Two-mode Dicke model of 10 + 1 qubits

Qubits with Pauli matrices X, Y, Z form groups of N = 10 and 1, and Σₛ sums over group s. They couple to two untruncated modes through q = a + a†, q′ = b + b† and yₛ = ΣₛXᵢ/√Nₛ. In units of a's quantum,
H = a†a + b†b + 0.25Σ₁Zᵢ + 0.75Σ₂Zᵢ + 0.5qy₁ + 0.5qy₂ + 0.4q′y₂.
Enclose the ground energy E over all spin sectors, and ⟨q²⟩.

Bounds are rounded outwards (lower ones down, upper ones up), and product states' energies are rounded up. Gaps come from the printed numbers.

With |A|² = A†A, a†a = |a − a†|²/4 + q²/4 − 1/2, so the commuting coordinates x = (q, q′, y₁, y₂) have the potential xᵀKx/4, with K = [1, 0, 1, 1; 0, 1, 0, 0.8; 1, 0, 0, 0; 1, 0.8, 0, 0]. The qubits' splittings are Δ = 0.5, 1.5. If each group were an oscillator (Holstein–Primakoff), the squared frequencies would be the eigenvalues of diag(1, 1, 0.5, 1.5)(K + diag(0, 0, 0.5, 1.5)), so z⁴ − 4.5z³ + 3.6025z² + 1.075z − 0.6975 = 0 and z ≈ −0.450, 0.378, 1.23, 3.35. A negative root means that ⟨X⟩ = 0 is unstable at large N, so there is no estimate. A product state with ⟨X⟩ = 0.926, 0.948, and each mode in its best Gaussian state, gives E ≤ −5.0826. Ritz's method on 10912 permutation-symmetric states about ⟨X⟩ = 0 gives E ≤ −5.1087, a gain of C ≈ 0.0261.

From below, subtract |A|²/4 for one operator A on each mode and each qubit, as if the ground state were a Gaussian in x.
For a: A = (a − a†) + 0.956q − 0.016q′ + 1.032y₁ + 0.693y₂. Its commutator leaves (0.956 − 1)/2 = −0.022.
For b: A = (b − b†) − 0.016q + 0.988q′ + 0.062y₁ + 0.523y₂. Its commutator leaves (0.988 − 1)/2 = −0.006.
For a qubit of group 1: A = −icY + 1.15(X − y₁/√10) + (0.209q + 0.012q′ + 0.376y₁ − 0.236y₂)/√10. Its own X has the weight 1.15 + (0.376 − 1.15)/10 = 1.0726, so c = 0.5/1.0726 ≈ 0.46616 makes the commutator supply 0.25Z. In the sum over the group, Σ(X − y/√N)² = N − y² and its cross terms cancel, so the group costs 10(c² + 1.15²)/4 ≤ 3.8496.
For the single qubit: A = −icY + 0.197q + 0.149q′ − 0.331y₁ + 1.991y₂, with c = 1.5/1.991. Adding 2.186²(y₂² − 1)/4 = 0 makes its cost (c² + 2.186²)/4 ≤ 1.3366.
Let W's rows be the linear forms in x that end each A. What is left of K is
K + diag(0, 0, 1.15², 2.186²) − WᵀW = [0.003318, −0.000757, 0.001023, 0.002957; −0.000757, 0.001255, 0.000063, 0.000537; 0.001023, 0.000063, 0.002695, 0.000155; 0.002957, 0.000537, 0.000155, 0.005041].
That is positive semidefinite, with the nonzero pivots 0.0033, 0.0011, 0.0023, 5.3e-4, so E ≥ −0.022 − 0.006 − 3.8496 − 1.3366 = −5.2142.

With more digits, and with parts of W left out:
restriction | lower bound | gap/C | time
no x in the modes' A (adiabatic) | −6.083 | 37 | 10 ms
W diagonal | −6.593 | 57 | 10 ms
no q or q′ in the qubits' A | −5.248 | 5.3 | 10 ms
no y in the modes' A | −5.593 | 19 | 10 ms
no restriction | −5.2058 | 3.7 | 10 ms

Re-optimized squares give H + 0.05q² ≥ −4.5726 and H − 0.05q² ≥ −6.2029. Subtracting E ≤ −5.1087 and dividing shows 10.722 ≤ ⟨q²⟩ ≤ 21.884 in the ground state, where a's vacuum has 1.

With one thing changed, and C taken afresh in each row:
change | product state's ⟨X⟩ | its energy | oscillator estimate | E | gap/C
mode–qubit couplings × 0.25 | 0, 0 | −3.250000 | −3.271714 | [−3.271557, −3.271491] | 0.0031
× 0.5 | 0, 0 | −3.2500 | −3.3581 | [−3.3526, −3.3504] | 0.022
× 0.75 | 0.749, 0.811 | −3.576 | unstable | [−3.759, −3.674] | 0.87
× 1.5 | 0.986, 0.99 | −10.3680 | unstable | [−10.4312, −10.3740] | 9.5
× 2 | 0.995, 0.997 | −18.1122 | unstable | [−18.1503, −18.1145] | 16
each N × 4 | 0.926, 0.948 | −20.330 | unstable | [−20.447, −20.354] | 3.9
each N × 20 | 0.926, 0.948 | −101.653 | unstable | [−101.767, −101.676] | 4.0